The lowest energy per electron in the attractive Hubbard model on a chain with four-rings and four sites per cell

Spin-½ electrons move on an infinite one-dimensional lattice with sites A, B, C and D in each cell. Each cell's bonds, with the far end's cell offset in brackets, are of five types:
  α: A–C
  β: A–D
  γ: B–C
  δ: A–B(1), B–A(1)
  ζ: B–B(1)
Coordination numbers are 4 for A, 5 for B, 2 for C, and 1 for D.

  H = −Σ_bonds t T_ij + Σ_sites U d_i,

with T_ij = Σ_σ (c†_iσ c_jσ + h.c.), n_i = n_i↑ + n_i↓ and d_i = n_i↑ n_i↓. Here t = 1 and U = −4. What is the least x = x_c for which H + xN ≥ 0 at every electron number N? Then −x_c is the infimum of the energy per electron.

Bounds are rounded outwards (lower ones down, upper ones up), and Lanczos's values of Δ up. Percentages come from the printed bounds.

A lower bound on x_c. A pair of energy Δ shows that x_c ≥ −Δ/2. At wave number k the one-electron levels solve ε⁴ + (2 cos k)ε³ − (5 + 2 cos 2k)ε² + 1 = 0. Apply 2 c†_A↑ c†_A↓ + 4 c†_B↑ c†_B↓ + c†_C↑ c†_C↓, summed over the cells R with phase exp(ikR) at k = 0, to the empty lattice. Lanczos's recursion from this state has the diagonal elements −4, 0, −240/27913, ≈0.021235, ≈−0.026326 and squared couplings 116/7, 27913/1218, ≈14.001, ≈13.201. Numbers marked ≈ are rounded from exact fractions, which the later steps use. Two vectors give Δ = −2 − √(4 + 116/7) ≤ −6.5355, and further ones −7.6082, −7.9323 and −8.0333.
A larger basis has every configuration, up to translation, that H reaches in a few steps from a pair within one site. With 144 of them, the lowest Δ is about −8.085 at k = 0, −7.916 at π/6, −7.440 at π/3, −6.754 at π/2, −6.261 at 2π/3, −6.453 at 5π/6 and −6.528 at π. At k = 0 the proved bounds are:
steps | configurations | x_c is at least
1 | 16 | 3.2711
2 | 40 | 3.8074
3 | 74 | 3.9793
4 | 110 | 4.0268
6 | 176 | 4.0486
9 | 272 | 4.0529
12 | 368 | 4.0532
One electron at k = 0 has energy at most −3.8162, so x_c ≥ 3.8162, which is no better.

An upper bound. Spread the terms of one cell of H + xN over equivalent places in a cluster operator h, or in several (I, II, …). The whole is then a positive sum of symmetric copies of these, so if the empty state is lowest in each, it is an exact ground state. The table has the least x for which this was proved, with each type of term's total shared equally and with the shares optimized. In equal sharing, each of several clusters counts once for every symmetric copy that it has per cell. Sites are named by position, so B1 is site B of cell 1.
row | sites | bonds | equal weights | optimized | excess over 4.0532 | seconds
(a) | A0 B0 C0; A0 B0 B1; A0 C0 D0 | 1α 1γ; 1δ 1ζ; 1α 1β | 6.078 | 4.610 | 14% | 0.2
(b) | A0 B0 C0; A0 D0 B1; B0 C0 B1 | 1α 1γ; 1β 1δ; 1γ 1ζ | 5.803 | 4.748 | 17% | 0.2
(c) | A0 B0 C0 B1; A0 B0 C0 D0 | 1α 1γ 1δ 1ζ; 1α 1β 1γ | 5.726 | 4.572 | 13% | 0.2
(d) | A0 B0 C0 D0 B1 | 1α 1β 1γ 1δ 1ζ | 4.734 | 4.566 | 13% | 0.1
(e) | B0 A1 B1 C1 D1 B2 | 1α 1β 1γ 2δ 2ζ | 4.434 | 4.410 | 8.8% | 0.2
(f) | A0 B0 C0 D0 A1 B1 C1 | 2α 1β 2γ 2δ 1ζ | 4.482 | 4.474 | 10% | 2
(g) | A0 B0 A1 B1 C1 D1 B2 | 1α 1β 1γ 3δ 2ζ | 4.714 | 4.360 | 7.6% | 1
(h) | A0 B0 A1 B1 C1 D1 A2 B2 | 1α 1β 1γ 4δ 2ζ | 4.893 | 4.320 | 6.6% | 6

Row (a), with sites numbered from 1 as listed, has bonds α 13, γ 23 in I, δ 13, ζ 23 in II and α 12, β 13 in III. At x = 4.62, take
  h on I = −T_13 − T_23 − 0.54 d_1 + 0.124 d_2 − 4 d_3 + 0.768 n_1 + 0.305 n_2 + 4.615 n_3.
  h on II = −2 T_13 − T_23 − 3.476 d_1 + 0.611 d_2 − 4.735 d_3 + 3.632 n_1 + 0.371 n_2 + 3.944 n_3.
  h on III = −T_13 + 0.016 d_1 − 4 d_3 + 0.22 n_1 + 0.005 n_2 + 4.62 n_3.
With 1, 2, … electrons the lowest levels are all positive: about 0.003, 0.005, 0.48, 0.83, 5.06, 6.96 on I; 0.02, 0.008, 0.99, 2.09, 6.17, 8.29 on II; 0.003, 0.007, 0.01, 0.02, 4.26, 5.71 on III. So x_c ≤ 4.62. The table's 4.610 has a separate certificate, not shown, with less rounded coefficients.

Row (c) has bonds α 13, γ 23, δ 14, ζ 24 in I and α 13, β 14, γ 23 in II. At x = 4.58, take
  h on I = −T_13 − T_23 − 2 T_14 − T_24 − 4.017 d_1 − 0.491 d_2 − 3.509 d_4 − 4 d_3 + 4.359 n_1 + 1.228 n_2 + 3.35 n_4 + 4.577 n_3.
  h on II = −T_14 + 0.017 d_1 − 4 d_4 + 0.221 n_1 + 0.002 n_2 + 0.003 n_3 + 4.58 n_4.
The levels are all positive: about 0.33, 0.007, 1.58, 2.56, 6.04, 7.65, 12.11, 15.01 on I; 0.002, 0.004, 0.007, 0.009, 0.01, 0.02, 4.21, 5.63 on II. So x_c ≤ 4.58. The table's 4.572 has a separate certificate.

Row (e) has bonds α 24, β 25, γ 34, δ 12 26, ζ 13 36. At x = 4.41, take
  h = −T_24 − T_25 − T_34 − 2(T_12 + T_26)/2 − (T_13 + T_36)/2 − 4 d_2 − 2.28(d_1 + d_6)/2 − 1.72 d_3 − 4 d_4 − 4 d_5 + 4.41 n_2 + 2.648(n_1 + n_6)/2 + 1.762 n_3 + 4.41 n_4 + 4.41 n_5.
The levels are all positive: about 0.26, 0.0004, 1.01, 1.40, 2.82, 3.35, 6.16, 7.51, 10.89, 12.44, 16.70, 19.28. So x_c ≤ 4.41.

Row (h) is best, and equal weights reach only 4.434. Result: 4.0532 ≤ x_c ≤ 4.32. So no larger complex can lie more than 0.2668 per electron below the best of the trial states. The upper bound comes from row (h), by a separate certificate that is not shown.